Lowest energy at 3/2 flux quanta per cell in a rectangular lattice with plane group p2gg

A spinless charge in the infinite plane has H = (−i∇ − A)² + V, with

V = −0.2 C₁ + 0.2 C₂
C₁ = cos x cos y
C₂ = sin 2x sin y

The coordinates are the phases bᵢ·r of the cell's reciprocal basis, so ∇² = ∂x² + 1.5∂y², with energies in units of ħ²b₁²/2m. Reciprocal vectors G = (h, j) have integer entries, and |G|² = h² + 1.5j². Lengths are in units of 1/b₁. The field B = curl A is uniform, and B times the cell's area is 2π × 3/2. Bound the bottom E₀ of the spectrum.

Bounds are rounded outwards (lower ones down, upper ones up) unless marked ≈, and the factors exp(−X/2) and √(1 − exp(−X)) below are rounded up. Percentages come from the printed numbers.

The cell's area is 4π²/√1.5, so B ≈ 0.292386, and without V the Landau levels are (2n + 1)B. Term by term V ≥ −(0.2×1 + 0.2×1) = −0.4, and subdividing the cell proves V ≥ v = −0.251. Hence E₀ ≥ B + v ≥ 0.0413. By the diamagnetic inequality, E₀ is also at least its value with no field, which plane waves put above −0.0059. To mix the two, let K = (−i∇ − A)² ≥ B and write H = 0.9K + (0.1K + V). The bracket is at least the bottom of −0.1∇² + V, which plane waves put above −0.0529. So E₀ ≥ 0.9B − 0.0529 ≥ 0.2102, better than either.

Let P project on the lowest Landau level. It turns a wave exp(iG·r) into exp(−X/2) times a unitary, with X = |G|²/2B. These are the waves of V and V²:

wave | G² | sum of coefficients' sizes ≤ | X | exp(−X/2) ≤
C₁ | 2.5 | 1 | 4.28 | 0.118
C₂ | 5.5 | 1 | 9.41 | 0.010
C₃ = cos 2x | 4 | 1 | 6.84 | 0.033
C₅ = sin x sin 2y | 7 | 1 | 12.0 | 0.003
C₆ = cos 2x cos 2y | 10 | 1 | 17.1 | 0.001
C₇ = sin 3x sin 2y | 15 | 1 | 25.7 | 0.001
C₈ = cos 4x | 16 | 1 | 27.4 | 0.001
C₉ = cos 4x cos 2y | 22 | 1 | 37.6 | 0.001

So ‖PVP‖ ≤ 0.2×0.118 + 0.2×0.01 = 0.0256. Each wave leaks out of the level with amplitude √(1 − exp(−X)), so the squared coupling to higher levels is at most (0.2×0.994 + 0.2×1)² ≤ 0.1591. It's also at most ‖PV²P‖, and
V² = 0.02 + 0.01 C₃ − 0.02 C₅ + 0.01 C₆ − 0.02 C₇ − 0.01 C₈ + 0.01 C₉
makes that at most 0.02 + 0.01×0.033 + 0.02×0.003 + 0.01×0.001 + 0.02×0.001 + 0.01×0.001 + 0.01×0.001 ≤ 0.0205. The two blocks of H are at least B − 0.0256 ≥ 0.26678 and 3B + v ≥ 0.62615. The 2×2 matrix with that diagonal and squared coupling 0.0205 gives E₀ ≥ 0.2167, the best so far. From above, the level's Gaussian state damps each wave by exp(−X). Centred at (0, 0)π, where C₁ ≈ 1.00 and C₂ ≈ 0, it gives E₀ ≤ 0.2897.

The unitaries for (1, 0) and (0, 1) commute up to exp(±2πi × 2/3), so they reduce to 3×3 clock and shift matrices, times phases exp(iθ₁) and exp(iθ₂). Now let P keep N levels. At each θ, Ritz's method gives an upper bound. Any E < (2N + 1)B + v is a lower one if no eigenvalue falls below it on subtracting [PV²P − (PVP)²]/[(2N + 1)B + v − E] (Schur). The best state's energy is stationary in θ, so a grid of half-spacing δ misses it by at most ½Σ|V(G)|(|h| + |j|)²δ² ≈ 1.30δ², an allowance that the lower bounds include.

N | (2N + 1)B + v | E₀ ≥ | E₀ ≤ | width/(B − E₀) | allowance for θ | time
1 | 0.63 | 0.2264 | 0.2763 | 218% | 0.00049 | 2.4 s
2 | 1.21 | 0.2549 | 0.2756 | 90% | 0.00049 | 2.5 s
4 | 2.38 | 0.2653 | 0.2740 | 38% | 0.00049 | 3.0 s
8 | 4.72 | 0.2685 | 0.2709 | 10% | 0.00049 | 3.7 s
20 | 11.74 | 0.26894 | 0.26944 | 2.2% | 0.00049 | 7.8 s

So 0.26894 ≤ E₀ ≤ 0.26944, and the lattice lowers the energy by between 0.02294 and 0.02345. The table's percentages take B − E₀ as 0.02294. The lowest level's upper bound alone finds 70% of the proved 0.02294. At other fields:

flux quanta | B | E₀ | B − E₀
0 | 0 | [−0.0059, −0.0058] | [0.0058, 0.0059]
1 | 0.19492 | [0.1759, 0.1804] | [0.0145, 0.0191]
3/2 | 0.292386 | [0.26894, 0.26944] | [0.02294, 0.02345]
4 | 0.779697 | [0.7044, 0.7045] | [0.0751, 0.0753]